Smearing bounds for an electron gas in three bands

Point charges Z fill space on a rigid background of charge density −3/(4πr_s³), with Coulomb forces, in Hartree units. We bound the ground-state energy per particle, ε, at r_s = 0.15, 1.5, 6 and 50.

Species | Fixed share | Z | Principal masses | Statistics
A | 0.1 | 1 | 1, 1, 5 | Fermi, two flavours
B | 0.8 | 1 | 2, 2, 4 | Fermi, four flavours
C | 0.1 | 1 | 4 | Fermi, six flavours

Bounds are rounded outwards (lower ones down, upper ones up) unless marked ≈, and each species' trial energy is rounded up. Gaps come from the printed numbers.

Following Lieb and Narnhofer, smear each charge over a radius R, with a share Q(y) of it within yR. By Newton's theorem that lowers the repulsion, and with the self-energies Z²α/R added the electrostatic energy is positive. Here α = (1 + ∫₀¹Q²/y² dy)/2. The background costs ZβR²/(2r_s³) more, with β = ∫₀¹y² dQ. The best R = r_s∛(Zα/β) bounds the potential energy by −cZ^(5/3)/r_s, where c = (3/2)∛(α²β).

(a) The density ∝ y²(1 + 3y³)(1 − y) has Q = (8/3)y⁵ − (20/9)y⁶ + 5y⁸ − (40/9)y⁹, so Q²/y² = (64/9)y⁸ − (320/27)y⁹ + (400/81)y¹⁰ + (80/3)y¹¹ − (1240/27)y¹² + (1600/81)y¹³ + 25y¹⁴ − (400/9)y¹⁵ + (1600/81)y¹⁶. Then 2α = 1 + 64/81 − 32/27 + 400/891 + 20/9 − 1240/351 + 800/567 + 5/3 − 25/9 + 1600/1377 = 1661083/1378377, and β = 40/21 − 5/3 + 4 − 40/11 = 139/231. So ∛(α/β) = 1.000 and c ≤ 0.9035.

(b) The density ∝ y²(1 + 2y)(1 − y) has Q = (42/17)y⁵ + (35/17)y⁶ − (60/17)y⁷, so Q²/y² = (1764/289)y⁸ + (2940/289)y⁹ − (3815/289)y¹⁰ − (4200/289)y¹¹ + (3600/289)y¹². Then 2α = 1 + 196/289 + 294/289 − 3815/3179 − 350/289 + 3600/3757 = 51352/41327, and β = 30/17 + 105/68 − 140/51 = 115/204. So ∛(α/β) = 1.033 and c ≤ 0.9023.

(c) The density ∝ y(1 + y²)(1 − y³) has Q = (63/41)y⁴ + (42/41)y⁶ − (36/41)y⁷ − (28/41)y⁹, so Q²/y² = (3969/1681)y⁶ + (5292/1681)y⁸ − (4536/1681)y⁹ + (1764/1681)y¹⁰ − (6552/1681)y¹¹ + (1296/1681)y¹² − (2352/1681)y¹³ + (2016/1681)y¹⁴ + (784/1681)y¹⁶. Then 2α = 1 + 567/1681 + 588/1681 − 2268/8405 + 1764/18491 − 546/1681 + 1296/21853 − 168/1681 + 672/8405 + 784/28577 = 25634574/20432555, and β = 42/41 + 63/82 − 28/41 − 252/451 = 497/902. So ∛(α/β) = 1.044 and c ≤ 0.9012.

The uniform ball has α = β = 3/5 and c = 9/10, the best of these. Ideal Fermi seas, with the masses' geometric mean, bound the kinetic energy by (0.1 × 0.139215 + 0.8 × 0.238054 + 0.1 × 0.0286112)/r_s² ≈ 0.207226/r_s². From above, fermions take the best of a Fermi sea, a polarized one and a polarized determinant of Gaussians on a bcc lattice. The species are either mixed but independent, or apart in neutral domains, and the table has each one's energy per particle.

r_s | 0.15 | 1.5 | 6 | 50
ε ≥, (a) | 3.186 | −0.5103 | −0.1449 | −0.01799
ε ≥, (b) | 3.194 | −0.5095 | −0.1447 | −0.01797
ε ≥, (c) | 3.202 | −0.5087 | −0.1445 | −0.01795
ε ≥, uniform balls | 3.210 | −0.5079 | −0.1443 | −0.01792
A mixed | 4.846 (sea) | −0.0723 (sea) | −0.0417 (crystal) | −0.00716 (crystal)
B mixed | 8.354 (sea) | −0.1168 (sea) | −0.0800 (crystal) | −0.01418 (crystal)
C mixed | 0.289 (sea) | −0.1486 (crystal) | −0.0531 (crystal) | −0.00764 (crystal)
ε ≤, mixed | 7.197 | −0.1155 | −0.0734 | −0.01282
A apart | 25.828 (sea) | −0.0019 (sea) | −0.0625 (polarized) | −0.01428 (crystal)
B apart | 9.879 (sea) | −0.1171 (sea) | −0.0837 (crystal) | −0.01517 (crystal)
C apart | 3.785 (sea) | −0.1899 (polarized) | −0.0983 (crystal) | −0.01579 (crystal)
ε ≤, apart | 10.865 | −0.1128 | −0.0830 | −0.01514
best gap/(0.9/r_s) | 66% | 65% | 41% | 15%

With each species in its own neutral domain, the kinetic bound becomes 0.298888/r_s², so ε ≥ 7.283 at r_s = 0.15. That exceeds the upper bound, so there they don't separate in that way.